The best shape of cluster for the infinite-U Hubbard model on the trellis lattice at n = 1/4

Spin-½ electrons move on an infinite two-dimensional lattice with sites A and B in each cell, and the operators c are projected so that no site is doubly occupied. Each cell's bonds, with the far end's cell offset in brackets, are of three types:
  α (legs): A–A(1,0), B–B(1,0)
  β (rungs): A–B
  γ (between ladders): B–A(0,1), B–A(1,1)
Each site has five bonds.

  H = −Σ_bonds t T_ij,

with T_ij = Σ_σ (c†_iσ c_jσ + h.c.) and n_i = n_i↑ + n_i↓. Here t = −1. There are n = 1/4 electrons per site, or 1/2 per cell, and e is the ground-state energy per site.

Which of these clusters of five sites gives the highest lower bound on e? Sites are named by position, so B10 is site B of cell (1,0).
  (a) A00 B00 A01 B01 B11
  (b) A01 B01 A11 B20 A21
  (c) A01 A11 B11 B20 A21
  (d) A00 A10 B10 A11 A20
  (e) A00 B00 A01 A10 A11
  (f) A01 B10 A11 B11 A21
  (g) A00 B00 B10 A11 A21
  (h) A00 B00 A01 B10 A11
  (i) A00 B00 A10 B10 A11

Bounds are rounded outwards (lower ones down, upper ones up), and a tiny safety margin can shift even round values. Gaps come from the printed numbers.

Averaging a ground state over the lattice's symmetries keeps its energy and gives equivalent terms equal means. All sites are equivalent. So if a cluster operator h has the same total coefficient, for each type of term, as one cell of H − μ Σ n_i, then 2e − 0.5μ = ⟨h⟩, which is at least the lowest level λ of h over all sectors of particle number and Sᶻ. Each bound has its own best μ, and a cluster's means refer to a mixture of the lowest states of h with the right density. A cell has two α bonds, one β bond and two γ bonds, so with the sites numbered as listed, equal weights are:
cluster | bonds | shape | weight of a bond (α, β, γ) | of a site
(a) | α 45, β 12 34, γ 23 | path | 2, 1/2, 2 | 2/5
(b) | α 13 35, β 12, γ 45 | path | 1, 1, 2 | 2/5
(c) | α 12 25, β 23, γ 45 | tree | 1, 1, 2 | 2/5
(d) | α 12 25, β 23, γ 34 | tree | 1, 1, 2 | 2/5
(e) | α 14 35, β 12, γ 23 25 | triangle, two dangling sites | 1, 1, 1 | 2/5
(f) | α 13 35, β 34, γ 23 25 | triangle, two dangling sites | 1, 1, 1 | 2/5
(g) | α 23 45, β 12, γ 24 34 35 | two triangles, one dangling site | 1, 1, 2/3 | 2/5
(h) | α 24 35, β 12, γ 23 25 45 | two triangles, one dangling site | 1, 1, 2/3 | 2/5
(i) | α 13 24, β 12 34, γ 25 45 | triangle, 4-ring | 1, 1/2, 1 | 2/5

Upper bounds come from trial states. Uncorrelated sites, filled at random, have energy 0. A Fermi sea with one fixed spin direction on each site (a net spin of 0.12 per site) gives e ≤ −0.6452. Separate strips holding 9/10 of the bonds, in matrix-product states of bond dimension 50, give e ≤ −0.5678. A gap is the distance from a lower bound to −0.6452, relative to the energy 0.6452 gained over the uncorrelated sites.

Each bound is at its best μ. N lists the particle numbers in one optimal mixture, with uncertified probabilities.
cluster | equal weights | optimized weights | gap | N | seconds
(a) | −1.3710 | −1.2075 | 87% | 1 (0.75), 2 (0.25) | <0.1
(b) | −1.3143 | −1.1941 | 85% | 1 (0.75), 2 (0.25) | <0.1
(c) | −1.3308 | −1.1761 | 82% | 1 (0.75), 2 (0.25) | <0.1
(d) | −1.3308 | −1.1795 | 83% | 1 (0.75), 2 (0.25) | <0.1
(e) | −0.9626 | −0.8126 | 26% | 0 (0.13), 1 (0.50), 2 (0.36), 3 (0.01) | <0.1
(f) | −1.0319 | −0.8126 | 26% | 0 (0.04), 1 (0.69), 2 (0.26), 3 (0.01) | <0.1
(g) | −0.9223 | −0.8126 | 26% | 0 (0.005), 1 (0.740), 2 (0.255) | <0.1
(h) | −0.9271 | −0.8126 | 26% | 0 (0.13), 1 (0.49), 2 (0.38) | <0.1
(i) | −0.8803 | −0.8126 | 26% | 0 (0.036), 1 (0.677), 2 (0.287) | <0.1

Clusters (e), (f), (g), (h) and (i) tie for best after optimization, while with equal weights (i) is best. Reweighting helps (f) most, by 0.2193.

The weights of (a), at μ = −4.05, round to
  h = 2 T_45 + 0.38 T_12 + 0.62 T_34 + 2 T_23 + 0.13 n_1 + 1.93 n_2 + 2.13 n_3 + 2.21 n_4 + 1.7 n_5.
With 0, 1, 2, … electrons the lowest levels are about 0.00, −0.390, −0.390, 0.03, 3.73, 8.10. The proved minimum gives e ≥ [−0.3904 − 4.05 × 0.5]/2 = −1.2077. A separate certificate, not shown, has less rounded coefficients, and its own minimum over all particle numbers gives −1.2075.

For (e), at μ = −3.25, h is the sum over rows of the coefficient times the average of the operators.
operators | equal share | mean at equal shares (uncertified) | optimized coefficient, rounded
T_ij on α bonds, total 2:
  T_14 | 1/2 | −0.42 | 0
  T_35 | 1/2 | −0.14 | 2
n_i, total 6.5:
  n_1 | 1/5 | 0.35 | 1
  n_2 | 1/5 | 0.41 | 1.5
  n_3, n_5 | 2/5 | 0.18 | 4
  n_4 | 1/5 | 0.13 | 0
The terms that leave no choice add T_12 + 2(T_23 + T_25)/2.
The levels are about 0.000, 0.000, 0.000, 0.000, 1.81, 6.50. The proved minimum gives e ≥ [−0.0001 − 3.25 × 0.5]/2 ≥ −0.8126. Equal weights let ⟨n_2⟩ exceed ⟨n_4⟩ by 0.28, and the optimum brings both to about 0.25. Site 4 ends up unused.

The gap 0.1674 of (e) splits among the terms of H by the difference of their uncertified means:
term | coefficient per site | mean in the bound | in the best trial state | part of the gap
T_ij on α bonds | 1 | −0.4375 | −0.2843 | 0.153
T_ij on β bonds | 0.5 | −0.5000 | −0.4401 | 0.030
T_ij on γ bonds | 1 | −0.1250 | −0.1409 | −0.016

Two shapes can share H, each adding its own λ. Pairing (e) with (a), (b), (c), (d), (f), (g), (h) or (i) gains nothing at this precision.

Result: −0.8126 ≤ e ≤ −0.6452, a gap of 26%. The lower bound comes from cluster (e), as worked above.